Model of an ion on a combination sideband and a blue sideband: lowest level of a sector

A doublet (σz = ±1, σ₊ = σ₋† = |↑⟩⟨↓|) couples to untruncated oscillators a and b. In units of a's quantum,
H = a†a + 0.75b†b + σz + 0.25(abσ₊ + a†b†σ₋) + 0.2(a†σ₊ + aσ₋).
Enclose the lowest energy E among the states that H connects to |0,0,↓⟩ (no quanta in a, none in b).

Bounds are rounded outwards (lower ones down, upper ones up). Gaps, misses and percentage errors come from the printed numbers.

abσ₊ annihilates |0,0,↓⟩, and a†σ₊ and a†b†σ₋ alternately generate |0,0,↓⟩, |1,0,↑⟩, |2,1,↓⟩, |3,1,↑⟩, |4,2,↓⟩, …. In this chain d(n) = ⟨n|H|n⟩ and β(n) = ⟨n−1|H|n⟩², counting sites from 0.
|2j,j,↓⟩: d(2j) = 2j + 0.75j − 1 = 2.75j − 1, β(2j) = 0.0625j(2j).
|2j+1,j,↑⟩: d(2j+1) = (2j+1) + 0.75j + 1 = 2.75j + 2, β(2j+1) = 0.04(2j+1).
Thus d = −1, 2, 1.75, 4.75, 4.5, 7.5, 7.25, 10.25, … and β = 0, 0.04, 0.125, 0.12, 0.5, 0.2, 1.125, 0.28, ….

For any weight q > 0, a link can lower the energy by at most qψ(n)² + (β/q)ψ(n−1)², by a completed square. So H ≥ diag R, with R(n) = d(n) − q(n) − β(n+1)/q(n+1) and q(0) = 0. The weights q(2j) = 1.25(2j) and q(2j+1) = 1.25(2j+1) give
R(2j) = 2.75j − 1 − 1.25(2j) − 0.032 = 0.25j − 1.032,
R(2j+1) = 2.75j + 2 − 1.25(2j+1) − 0.05(j+1) = 0.2j + 0.7.
So R = −1.032, 0.7, −0.782, 0.9, −0.532, … and E ≥ R(0) = −1.032.

Now keep sites 0 to 3 exact. Beyond site 3, R(n) ≥ R(4) = −0.532 ≥ x = −1.0136, so there the pivots of H − x, eliminated inwards by p(n) = d(n) − x − β(n+1)/p(n+1), are at least q(n). From q(4) = 5, rounding down:
p(3): 5.7636 − 0.5/5 → 5.6636
p(2): 2.7636 − 0.12/5.6636 → 2.7424
p(1): 3.0136 − 0.125/2.7424 → 2.968
p(0): 0.0136 − 0.04/2.968 → 0.0001
All are positive, so E ≥ −1.0136. The state ψ = (100, −7, 1) has Σψ² = 10050 and Σdψ² = −10000 + 98 + 1.75 = −9900.25, and the links subtract 2(700√0.04 + 7√0.125) ≥ 284.9, so ⟨H⟩ ≤ (−9900.25 − 284.9)/10050 ≤ −1.0134.

The coupling lowers the level by S = d(0) − E ≈ 0.0135. Each row is a separate certificate, whose pivots keep more digits than the worked ones.
last site kept | lower (pivots) | upper (chain cut there) | gap/S | time
1 | −1.01350 | −1.01327 | 0.017 | 4 ms
2 | −1.0134784 | −1.0134759 | 1.9e-4 | 3 ms
3 | −1.013477565 | −1.013477537 | 2.1e-6 | 3 ms

The bound −1.032 misses by 137% of S, of which 42% is ⟨R⟩ − R(0) and 58% the dropped squares. Uncertified, ⟨a†a⟩ ≈ 0.00467, ⟨b†b⟩ ≈ 7.54e-5 and ⟨σz⟩ ≈ −0.991.

Second-order perturbation theory about site 0 gives −1 − 0.04/3 ≈ −1.0133333, which is too high by 1.1% of S. Fourth order adds (0.04/3²)(0.04/3 − 0.125/2.75) ≈ −0.0001428, and the sum, −1.0134761, is too high by 0.011% of S.

With the couplings scaled by λ, new round weights, and the miss and S taken from each row's upper bound:
λ | bound from the least R | E | its miss/S
0.25 | −1.002000 | [−1.000834, −1.000833] | 140%
0.5 | −1.00800 | [−1.00335, −1.00334] | 140%
1.5 | −1.0720 | [−1.0308, −1.0307] | 135%
2 | −1.1280 | [−1.0558, −1.0557] | 130%
3 | −1.360 | [−1.133, −1.132] | 173%